Cutting a 12-site piece of the square lattice into fragments: lower bounds in the Hubbard model

The sites, with one orbital each, lie on a square grid:

 1   2   3   4
 5   6   7   8   9  10
                11  12

The 15 nearest-neighbour bonds are 1–2–3–4, 5–6–7–8–9–10, 11–12, 1–5, 2–6, 3–7, 4–8, 9–11 and 10–12. The Hamiltonian is H = −t Σ hᵢⱼ + U Σ nᵢ↑nᵢ↓, where hᵢⱼ = Σσ (c†ᵢσ cⱼσ + h.c.) hops along a bond. Here t = 1 and U = 6, so energies are in units of t.

We bound E₀, the lowest energy of this finite lattice model with six electrons, using interacting pieces of at most six sites.

Bounds are rounded outwards (lower ones down, upper ones up, after a tiny safety margin that can shift even round values), unless marked “about”. Gaps and percentages come from the printed numbers.

From above, the best determinant found, which breaks spin symmetry with |n↑ − n↓| up to 0.48, gives −8.775 and a Lanczos vector of spin 0 over 48,400 determinants gives E₀ ≤ −10.559, with a hopping energy of −11.6. For a lower bound, put xᵢ = nᵢ − 1 and qᵢ = xᵢ²/2. Since Σxᵢ = −6, the on-site terms equal 6Σqᵢ − 18, and any multiple μ(Σxᵢ + 6) can be subtracted. If H is cut into pieces, E₀ is at least the sum of their lowest eigenvalues, each taken over all electron numbers N and spins S (Anderson's bound).

Start with the bonds. Each term is shared equally among those of the 15 pieces that contain it. Here μ = −3.6, which leaves a constant of 3.6. Like pieces share a row.

piece | how many | N, S | energy ≥
−h₁₂ + 3q₁ + 2q₂ + 1.8x₁ + 1.2x₂ | 6 | 1, 1/2 | −1.252
−h₁₅ + 3(q₁ + q₅) + 1.8(x₁ + x₅) | 3 | 1, 1/2 | −1.301
−h₂₃ + 2(q₂ + q₃) + 1.2(x₂ + x₃) | 6 | 2, 0 | −1.237

So E₀ ≥ 3.6 − 6×1.252 − 3×1.301 − 6×1.237 = −15.237. The pieces' ground states disagree: ⟨q₂⟩ is 0.138 in {2, 3} but 0.238 in {1, 2} (the symmetry-averaged trial state has 0.266). Moving a little of a term to the piece where it contributes the higher energy raises the sum.

The next table tunes the shares, then adds a free-electron piece that spans the whole graph (its minimum is −Σ|one-electron levels|), and then lets overlapping pieces trade terms Sᵢ·Sⱼ, xᵢxⱼ and longer hops that cancel in the sum. Each entry has its own tuned μ. A piece that lies inside a larger one is dropped. A linking piece is a bond that those rings miss, with its neighbours if that makes at most six.

pieces | how many | sites in each | equal | tuned | free piece | trades | gap/hopping energy | seconds
bonds | 15 | 2 | −15.011 | −15.001 | −12.807 | −12.807 | 19% | 1.6
stars (a site and its neighbours) | 12 | 3–4 | −13.625 | −12.605 | −11.931 | −11.255 | 6.0% | 2.9
connected triples | 24 | 3 | −13.637 | −12.952 | −11.981 | −11.628 | 9.2% | 4.8
squares with linking pieces | 5 | 4–6 | −12.559 | −12.221 | −11.673 | −11.501 | 8.1% | 3.8
connected sets of four | 33 | 4 | −13.531 | −12.554 | −11.914 | −11.128 | 4.9% | 29
fused squares (joined in pairs where they share a bond) with linking pieces | 4 | 4–6 | −11.367 | −10.963 | −10.963 | −10.890 | 2.9% | 7.5
bonds with all their neighbours | 7 | 5–6 | −11.525 | −10.792 | −10.792 | −10.753 | 1.7% | 30

For the bonds with all their neighbours, the three steps remove 76%, 0% and 4% of the equal shares' gap. The stars end above the squares with linking pieces, although the latter have up to six sites. Without the free piece, the tuned bonds and connected triples do worse than simply dropping U, which gives about −12.81.

Here is a whole certificate on the bonds with all their neighbours, with the shares from the column “tuned” rounded. Here μ = −3.29, which leaves a constant of 1.74. Two pieces are left with no terms. A piece's slack is its mean in the trial state less its bound.

piece | copies | N, S | energy ≥ | slack
−(h₁₂ + h₁₅ + h₅₆) − 0.6h₂₃ − 0.95h₂₆ − 0.09h₃₇ − 0.53h₆₇ + 6(q₁ + q₅) + 5.59q₂ + 0.62q₃ + 5.69q₆ + 0.44q₇ + 3.29(x₁ + x₅) + 3.04x₂ + 0.4x₃ + 3.07x₆ + 0.3x₇ | 1 | 3, 1/2 | −4.232 | 0.037
−0.4h₂₃ − 0.05h₂₆ − 0.72h₃₄ − 0.73h₃₇ − 0.42h₄₈ − 0.35h₆₇ − 0.55h₇₈ + 0.41q₂ + 4.36q₃ + 3.22q₄ + 0.3q₆ + 3.87q₇ + 1.95q₈ + 0.25x₂ + 2.45x₃ + 1.79x₄ + 0.19x₆ + 2.12x₇ + 1.03x₈ | 1 | 3, 1/2 | −2.642 | 0.084
−0.28h₃₄ − 0.18h₃₇ − 0.58h₄₈ − 0.12h₆₇ − 0.45h₇₈ − 0.27h₈₉ + 1.02q₃ + 2.78q₄ + 0.01q₆ + 1.69q₇ + 3.18q₈ + 0.16q₉ + 0.44x₃ + 1.5x₄ + 0.03x₆ + 0.87x₇ + 1.73x₈ + 0.13x₉ | 1 | 3, 1/2 | −1.503 | 0.077
0.01(q₈ + q₉) | 1 | 2, 0 or 2, 1 | −0.001 | 0.006
−0.73h₈₉ − (h₉,₁₀ + h₉,₁₁ + h₁₀,₁₂ + h₁₁,₁₂) + 0.86q₈ + 5.83q₉ + 6(q₁₀ + q₁₁ + q₁₂) + 0.53x₈ + 3.16x₉ + 3.29(x₁₀ + x₁₁ + x₁₂) | 1 | 3, 1/2 | −4.171 | 0.046

So E₀ ≥ 1.74 − 4.232 − 2.642 − 1.503 − 0.001 − 4.171 = −10.809. The slacks add up to 0.250, which is this certificate's gap, and 34% of that lies in the piece on {2, 3, 4, 6, 7, 8}. The best entry in the table of all the cuts gives −10.753 ≤ E₀ ≤ −10.559.